Free energy of a mixed-spin Heisenberg cluster on an open chain of 3

Quantum spins a, c of size 2 and b of size 5/2 have H = ΣJ S·S′ = a·b − b·c. With ħ and Boltzmann's constant 1, bound F = −T ln Z at T = 3.

Bounds are rounded outwards (lower ones down, upper ones up), and the gaps between them come from the printed numbers.

There are 5² × 6 = 150 states. With X = S(S + 1) = 6 and 35/4, the means mₙ of Hⁿ over them are m₁ = 0, m₂ = ΣJ²XX′/3 = (6×(35/4) + 6×(35/4))/3 = 35 and, with no triangles, m₃ = −ΣJ³XX′/6 = −(6×(35/4) − 6×(35/4))/6 = 0. Exact integer traces give the next ones as 11123/4, 0, 4460631/16, 0.

Adding angular momenta, a·b ≥ −7 and −b·c ≥ −5, so H ≥ −12. Likewise a·b ≤ 5 and −b·c ≤ 7, so H ≤ 12.

Z/150 is the mean over the spectrum of φ(x) = exp(−(1/3)x), whose derivatives alternate in sign. A Gauss, Radau or Lobatto rule replaces the spectrum by a few weighted nodes with the same first K moments. It fixes none, one or both of those two ends as nodes, and the others are the roots of an orthogonal polynomial. By Hermite's remainder it overestimates Z if it has a node at −12, and otherwise underestimates it.
K = 2: Radau gives (35/179) φ(−12) + (144/179) φ(35/12) ≈ 10.68 + 0.30, so F ≥ −22.221.
   Radau gives (144/179) φ(−35/12) + (35/179) φ(12) ≈ 2.1269 + 0.0036, so F ≤ −17.300.
K = 3: Lobatto gives (35/288) φ(−12) + (109/144) φ(0) + (35/288) φ(12) ≈ 6.6352 + 0.7569 + 0.0022, so F ≥ −21.035.
   Gauss, from the roots of x² − 35, gives 0.5000 φ(−√35) + 0.5000 φ(√35) ≈ 3.593 + 0.070, so F ≤ −18.926.
K = 4: Radau, from the roots of 2180x² − 10668x − 45185, gives 0.0784245 φ(−12) + 0.58788 φ(−2.7218) + 0.3337 φ(7.615) ≈ 4.2818 + 1.4565 + 0.0264, so F ≥ −20.288.
   Radau, from the roots of 2180x² + 10668x − 45185, gives 0.333691 φ(−7.61533) + 0.5879 φ(2.722) + 0.07842 φ(12) ≈ 4.225 + 0.237 + 0.001, so F ≤ −19.519.
K = 5: Lobatto, from the roots of 436x² − 9037, gives 0.0578916 φ(−12) + 0.44211 φ(−√985033/218) + 0.4421 φ(√985033/218) + 0.05789 φ(12) ≈ 3.16077 + 2.01651 + 0.09693 + 0.00106, so F ≥ −20.021.
   Gauss, from the roots of 20x³ − 1589x, gives 0.22026 φ(−√7945/10) + (127/227) φ(0) + 0.2203 φ(√7945/10) ≈ 4.2983 + 0.5595 + 0.0113, so F ≤ −19.780.
K = 6: Radau, from the roots of x³ − 5.233x² − 53.84x + 108.5, gives 0.04325 φ(−12) + 0.3100 φ(−6.222) + 0.4835 φ(1.807) + 0.1632 φ(9.648) ≈ 2.361 + 2.467 + 0.265 + 0.007, so F ≥ −19.920.
   Radau, from the roots of x³ + 5.233x² − 53.84x − 108.5, gives 0.1632 φ(−9.648) + 0.4835 φ(−1.807) + 0.3100 φ(6.222) + 0.04325 φ(12) ≈ 4.068 + 0.883 + 0.039 + 0.001, so F ≤ −19.854.

Twenty traces took <0.01 s. Gaps are relative to −T ln 150 − F, which is 4.85 at the last row's midpoint, and K = 11 is skipped.
K | F ≥ | F ≤ | gap
6 | −19.920 | −19.854 | 1.4%
7 | −19.895 | −19.878 | 0.35%
8 | −19.8868 | −19.8834 | 0.070%
9 | −19.88537 | −19.88473 | 0.013%
10 | −19.88503 | −19.88492 | 0.0023%
12 | −19.8849732 | −19.8849706 | 5.4×10⁻⁵%
For the lower bound at K = 6, the floor −11.35 from a certified diagonalization gives −19.908.

Lieb's coherent-state bounds put Z/150 between those of classical spins of lengths S and S + 1. On this tree they are products of sinh(u)/u over bonds, where u is |J|/T times the two lengths. The shorter spins have u = 5/3 (×2) and the longer ones 7/2 (×2), so −24.36 ≤ F ≤ −17.59.

The susceptibility has χT = tr M²e^(−H/T)/Z, with M = ΣSᶻ. The same rules bound that trace, on the spectrum weighted by M², and it is divided by the opposite bound on Z. The mean of M² over all states is ΣX/3 = 83/12, that of M²H is (2/9)ΣJXX′ = 0, and higher powers of H give 735/4, 0, 596477/48, 0. With K = 12:
T | F ≥ | F ≤ | χT ≥ | χT ≤
12 | −61.565 | −61.564 | 6.724 | 6.725
6 | −32.825 | −32.824 | 6.250 | 6.251
3 | −19.885 | −19.884 | 5.182 | 5.183
3/2 | −14.728 | −14.726 | 3.970 | 3.976
3/4 | −12.82 | −12.77 | 3.01 | 3.46